Moment hierarchy for the spin-1/2 XXZ model in a field on the kagome lattice with centred triangles, J = (1, 1), Δ = 2, h = 3

Spins 1/2 with Pauli matrices X, Y, Z sit on the infinite kagome lattice with centred triangles. Its 2D cell has five sites (A1 to A3, B1, B2), and A2(0,1) is A2 shifted by (0,1) cells. Each cell's twelve bonds form two symmetry classes:
class 1, J₁ = 1: A1–A2, A1–A2(0,1), A1–A3, A1–A3(−1,1), A2–A3, A2–A3(−1,0) (making a connected net)
class 2, J₂ = 1: A1–B1, A1–B2(0,1), A2–B1, A2–B2, A3–B1, A3–B2(1,0) (spokes, making a connected net)
H = Σ J (XᵢXⱼ + YᵢYⱼ + Δ ZᵢZⱼ) − h Σ Zᵢ counts each bond once, with Δ = 2 and h = 3. Bound the ground-state energy per site, e.

Bounds and proved ranges are rounded outwards (lower ends down, upper ends up). Gaps and percentages come from the printed numbers.

Let t₁, t₂ be the means of ⟨XX + YY⟩ over each class, z₁, z₂ those of ⟨ZZ⟩ over each class and m(A), m(B) those of ⟨Z⟩ over each letter's sites. Then e = 1.2 t₁ + 1.2 t₂ + 2.4 z₁ + 2.4 z₂ − 1.8 m(A) − 1.2 m(B). Averaged over spin rotations about z, a bond has ⟨XX⟩ = ⟨YY⟩ = t/2. Squares give a first bound. Products are symmetrized, so that anticommuting strings cancel, and a string outside H is bounded by ±1.
Call A1 site 0 and A2, A3, A2(0,1), A3(−1,1), B1, B2(0,1) sites 1 to 6, with T₁ = X₀X₁+X₀X₂+X₀X₃+X₀X₄+Y₀Y₁+Y₀Y₂+Y₀Y₃+Y₀Y₄, T₂ = X₀X₅+X₀X₆+Y₀Y₅+Y₀Y₆, T₃ = Z₀Z₁+Z₀Z₂+Z₀Z₃+Z₀Z₄, T₄ = Z₀Z₅+Z₀Z₆ and T₅ = Z₀. For V = 5.42 + 0.97 T₁ + 0.51 T₃ + T₅,
  0 ≤ V² = 29.3764 + 10.5148 T₁ + 5.5284 T₃ + 10.84 T₅ + 0.9409 T₁² + 0.9894 T₁T₃ + 1.94 T₁T₅ + 0.2601 T₃² + 1.02 T₃T₅ + T₅².
On average T₁ = 4t₁, T₃ = 4z₁, T₅ = m(A), T₁² ≤ 24 + 4t₁ − 8z₁, T₁T₃ = −4t₁, T₁T₅ = 0, T₃² ≤ 12 + 4z₁, T₃T₅ = 4m(A) and T₅² = 1, so 41.8652 t₁ + 15.6268 z₁ + 14.92 m(A) ≥ −56.0792.
Call B1 site 0 and A1, A2, A3 sites 1 to 3, with T₁ = X₀X₁+X₀X₂+X₀X₃+Y₀Y₁+Y₀Y₂+Y₀Y₃, T₂ = Z₀Z₁+Z₀Z₂+Z₀Z₃ and T₃ = Z₀. For V = −1.64 − 0.56 T₁ − 0.94 T₂ + T₃,
  0 ≤ V² = 2.6896 + 1.8368 T₁ + 3.0832 T₂ − 3.28 T₃ + 0.3136 T₁² + 1.0528 T₁T₂ − 1.12 T₁T₃ + 0.8836 T₂² − 1.88 T₂T₃ + T₃².
On average T₁ = 3t₂, T₂ = 3z₂, T₃ = m(B), T₁² = 6 + 6t₁ − 6z₂, T₁T₂ = −3t₂, T₁T₃ = 0, T₂² = 3 + 6z₁, T₂T₃ = 3m(A) and T₃² = 1, so 1.8816 t₁ + 2.352 t₂ + 5.3016 z₁ + 7.368 z₂ − 5.64 m(A) − 3.28 m(B) ≥ −8.222.
At the same site, for V = −0.03 − 0.82 T₁ + T₂ + 0.43 T₃,
  0 ≤ V² = 0.0009 + 0.0492 T₁ − 0.06 T₂ − 0.0258 T₃ + 0.6724 T₁² − 1.64 T₁T₂ − 0.7052 T₁T₃ + T₂² + 0.86 T₂T₃ + 0.1849 T₃².
On average T₁ = 3t₂, T₂ = 3z₂, T₃ = m(B), T₁² = 6 + 6t₁ − 6z₂, T₁T₂ = −3t₂, T₁T₃ = 0, T₂² = 3 + 6z₁, T₂T₃ = 3m(A) and T₃² = 1, so 4.0344 t₁ + 5.0676 t₂ + 6z₁ − 4.2144 z₂ + 2.58 m(A) − 0.0258 m(B) ≥ −7.2202.
Multiplying by 0.005418, 0.3644 and 0.06766 and adding gives e ≥ −3.78846 + R, with the remainder R = 0.01456 t₁ + 0.00006 t₂ − 0.02253 z₁ + 0.00025 z₂ − 0.00019 m(A) − 0.00303 m(B) (rounded away from zero). Since t₁ ≥ −2, t₂ ≥ −2, z₁ ≤ 1, z₂ ≥ −1, m(A) ≤ 1 and m(B) ≤ 1, R ≥ −0.05524. So e ≥ −3.8437.

Any state bounds e from above. These repeat a unit along the given cell vectors, perhaps with commuting or disjoint gates on top, so that interval arithmetic can evaluate them on the infinite lattice.
optimized unit | repeated by | e ≤
five unentangled spins | (1,0) (0,1) | −2.2333
five spins with 12 commuting gates exp(−iθSᶻSᶻ), one a bond, in local axes | (1,0) (0,1) | −2.7196
one 15-site cluster | (1,1) (1,−2) | −2.7124
one 15-site cluster joined by three 4-site gates | (1,1) (1,−2) | −2.8009

The matrix ⟨P†Q⟩ over any list of operators is positive semidefinite in every state. A ground state averaged over symmetries keeps its energy, so entries can be equated under translations and 12 point operations, and many vanish or coincide by spin symmetries and time reversal. Optimizing over the remaining entries, or moments, is a semidefinite program, whose dual certificate is verified in interval arithmetic. Lists are centred on A1 and B1, with 1 included, and reach is the sum of an operator's sites' distances from the centre, in bonds. For example, with A1, A2, B1, A3 as sites 0 to 3, the matrix's real part includes
P \ Q | X₀ | X₁ | X₂ | iZ₀Y₂ | iZ₀Y₃
X₀ | 1 | (1/2)t₁ | (1/2)t₂ | (1/2)t₂ | (1/2)t₁
X₁ | (1/2)t₁ | 1 | (1/2)t₂ | 0 | 0
X₂ | (1/2)t₂ | (1/2)t₂ | 1 | −z₂ | 0
iZ₀Y₂ | (1/2)t₂ | 0 | −z₂ | 1 | (1/2)t₂
iZ₀Y₃ | (1/2)t₁ | 0 | 0 | (1/2)t₂ | 1

rung | operators added (how many at each centre) | moments | e ≥ | relative gap to −2.8009 | seconds
1 | X, Y, Z to reach 1 (21+12); H's own bond strings to reach 1 (18+9) | 28 | −3.1898 | 14% | <0.1
2 | X, Y, Z to reach 3 (123+93); H's own bond strings to reach 3 (72+45) | 417 | −3.1797 | 14% | 0.7
3 | other Pauli strings on bonds to reach 2 (72+36) | 563 | −3.0777 | 9.9% | 1
4 | products of spins two steps apart to reach 2 (189+81) | 1311 | −3.0589 | 9.2% | 4
5 | H's own bond strings to reach 4 (108+72); other Pauli strings on bonds to reach 3 (144+90); three-spin products to reach 2 (405+81) | 3489 | −2.9655 | 5.9% | 44
Three-spin products live on connected triples.

Starting from rung 4's −3.0589, each group of operators is either dropped or extended by one shell, and the extensions' gains were used to choose rung 5:
operators | e ≥ if dropped | next reach (how many) | moments | e ≥ if extended
X, Y, Z | −3.1565 | 4 (207+165) | 1809 | −3.0579
H's own bond strings | −3.1254 | 4 (108+72) | 1652 | −3.0526
other Pauli strings on bonds | −3.1339 | 3 (144+90) | 1576 | −3.0493
products of spins two steps apart | −3.0777 | 3 (405+243) | 2740 | −3.0504
three-spin products | absent | 2 (405+81) | 2354 | −2.9941
Dropping X, Y, Z costs most, 0.0976 or 38% of that rung's gap. Of the extensions that were run, that of three-spin products gains most, 0.0648 or 25% of that rung's gap.

Rung 5 raises the −3.8437 worked out above to −2.9655, with a separate certificate that isn't printed. So −2.9655 ≤ e ≤ −2.8009, which is 0.5676 to 0.7322 below the unentangled state's −2.2333. Diagonalizing 15 sites with periods (1,1) (1,−2) gives an uncertified −2.8820. Minimizing and maximizing a mean under rung 4 and e ≤ −2.8009 bounds it too.
symmetry-averaged mean | rung 5, uncertified | best trial state | proved range
t₁ | −0.486 | −0.272 | −0.663 to −0.025
t₂ | −0.389 | −0.464 | −0.746 to 0.012
z₁ | −0.288 | −0.278 | not run
z₂ | −0.210 | −0.271 | not run
m(A) | −0.127 | −0.199 | not run
m(B) | 0.790 | 0.798 | ≥ 0.166
XX on A1–B2 (2 steps) | 0.037 | not run | −0.150 to 0.213
XX on A1–A2(1,0) (2 steps) | 0.044 | not run | −0.248 to 0.401
XX on A1–A1(1,0) (3 steps) | −0.015 | not run | −0.631 to 0.609
XX on A1–B1(1,0) (3 steps) | −0.018 | not run | not run
XX on A1–B2(1,−1) (4 steps) | 0.032 | not run | not run

At other values of h, rung 4 and a state with commuting gates, its repeating unit and angles chosen afresh for each row, give these bounds, beside some of the rung's uncertified means:
h | e ≥ | e ≤ | relative gap | m(A) | m(B) | XX on A1–B2
0 | −2.5397 | −2.1265 | 19% | 0.00 | 0.00 | 0.04
1 | −2.6131 | −2.3241 | 12% | −0.10 | 0.49 | 0.04
2 | −2.8042 | −2.5218 | 11% | −0.12 | 0.75 | 0.04
4 | −3.3505 | −2.9545 | 13% | −0.03 | 0.83 | 0.04
5 | −3.6866 | −3.3598 | 9.7% | 0.03 | 0.90 | 0.06
7 | −4.6650 | −4.5091 | 3.5% | 0.26 | 0.99 | 0.01